Is there a gap in a qutrit chain with the moves 100 ↔ 211 and 201 ↔ 210?

Each site of an infinite chain has the states |0⟩, |1⟩, |2⟩, and H = Σhᵢ, where hᵢ acts on 3 consecutive sites as P₁ + P₂, with orthogonal projectors on
P₁: |100⟩ − 3|211⟩
P₂: |201⟩ − |210⟩
Bound Δ, the infimum of the positive spectrum over all finite defects and domain walls between zero-energy states.

All bounds are rounded outwards (lower ones down, upper ones up). The percentage after “at least” comes from the printed bounds, and is rounded down.

The moves conserve the count N(1) − N(2). Up to period 3, the repeating patterns on which no term acts are 0, 1, 2, 01, 02, 12, 002, 011, 022 and 122.

Upper bounds. H maps a finite defect in such patterns only to other shapes and positions of it, and any positive level among these is at least Δ (z is the Bloch phase per step, tried at ±1). A search of hundreds of defects for low levels gave these examples:
- …000 2 111… and …000 100 111… form a closed class, which stays in place. On it 10H = [[9,−3], [−3,1]]. Here there is 1 zero mode, and the next level is 1.
- …222 111…, …222 100 111… and …222 010 111… form a closed class, which stays in place. On it 10H = [[9,−3,0], [−3,6,−5], [0,−5,5]]. Here there is 1 zero mode, and the next level is (10 − √5)/10 ≤ 0.7764.
- …2121 1 000… only hops, in steps of 2. On it 10H = 10 − 3z − 3z⁻¹. At z = 1 this is 2/5.

On 4 sites, h₁+h₂ splits the strings on which it acts into connected classes:
0100 0211 (and 9 more with this spectrum): [[1,−3], [−3,9]]/10, eigenvalues 0, 1
2010 2100 2211: [[5,−5,0], [−5,6,−3], [0,−3,9]]/10, characteristic polynomial x(20x² − 40x + 19), eigenvalues 0, (10 − √5)/10, (10 + √5)/10

On 5 sites, h₁+h₂+h₃ has these classes:
00100 00211 (and 38 more with this spectrum): [[1,−3], [−3,9]]/10, eigenvalues 0, 1
02010 02100 02211 (and 4 more with this spectrum): [[5,−5,0], [−5,6,−3], [0,−3,9]]/10, characteristic polynomial x(20x² − 40x + 19), eigenvalues 0, (10 − √5)/10, (10 + √5)/10
10000 21100 21211: [[1,−3,0], [−3,10,−3], [0,−3,9]]/10, eigenvalues 0, 7/10, 13/10
20100 20211 21000 22110: [[6,−3,−5,0], [−3,9,0,0], [−5,0,6,−3], [0,0,−3,9]]/10, characteristic polynomial x(x − 1)(10x² − 20x + 9), eigenvalues 0, (10 − √10)/10, 1, (10 + √10)/10

Lower bounds. Let εₘ be the least nonzero level of m consecutive terms with open ends. Terms more than 2 apart commute, so their products are ≥ 0, and ‖h‖ ≤ 1. Squaring the block and adding its translates, as Knabe did, then gives Δ ≥ (mεₘ − 2²)/(m − 2), which no length below makes positive. A semidefinite program also finds a γ for which H² − γH splits into positive m-term pieces and positive distant products, so Δ ≥ γ.
m | largest matrix | εₘ ≥ | in the class of | unknowns in the program | γ | seconds
3 | 4 | 0.6837 | 20100 | 13 | 0.399999 | 0.1
4 | 5 | 0.5971 | 201000 | – | not run | 0.02
5 | 6 | 0.5641 | 2010000 | – | not run | 0.06
6 | 9 | 0.5230 | 20100000 | – | not run | 0.2

A short certificate, checked exactly, is M = {h₂,h₃} + {h₁,h₃} + ΣᵢΣ_P aᵢ(P) Pᵢ ≥ 0, where h = ΣP:
projector | a₁, a₂, a₃ | 1 − Σa
P₁ | 3/10, 0, 3/10 | 2/5
P₂ | 1/3, 1/4, 1/60 | 2/5
The anticommutators have total weight 1 at each distance up to 2, as in H², and farther terms commute and have products ≥ 0. So the translates of M add up to at most H² − (2/5)H, and Δ ≥ 2/5. On each class of connected states on which a term acts, M is
00100 00211 (and 11 more with this spectrum): [[3,−9], [−9,27]]/100, eigenvalues 0, 3/10
00201 00210 (and 8 more with this spectrum): [[1,−1], [−1,1]]/120, eigenvalues 0, 1/60
01000 02110 (and 5 more with this spectrum): [[0,0], [0,0]], eigenvalues 0 (×2)
02010 02100 02211 (and 2 more with this spectrum): [[25,−35,30], [−35,51,−48], [30,−48,54]]/200, characteristic polynomial x(800x² − 520x + 19), eigenvalues 0, (13 − √131)/40, (13 + √131)/40
02011 02101 (and 5 more with this spectrum): [[1,−1], [−1,1]]/8, eigenvalues 0, 1/4
10000 21100 21211: [[3,−12,9], [−12,48,−36], [9,−36,27]]/100, eigenvalues 0 (×2), 39/50
20100 20211 21000 22110: [[89,−72,−65,0], [−72,81,45,0], [−65,45,50,0], [0,0,0,0]]/300, characteristic polynomial x²(1200x² − 880x + 57), eigenvalues 0 (×2), (22 − √313)/60, (22 + √313)/60
20101 21001 22111 (and 1 more with this spectrum): [[1,−1,0], [−1,1,0], [0,0,0]]/6, eigenvalues 0 (×2), 1/3
20110 21010 (and 5 more with this spectrum): [[1,−1], [−1,1]]/6, eigenvalues 0, 1/3

The certificate meets the last defect's level, so Δ = 2/5 exactly. The level ε₆ exceeds Δ by at least 30%.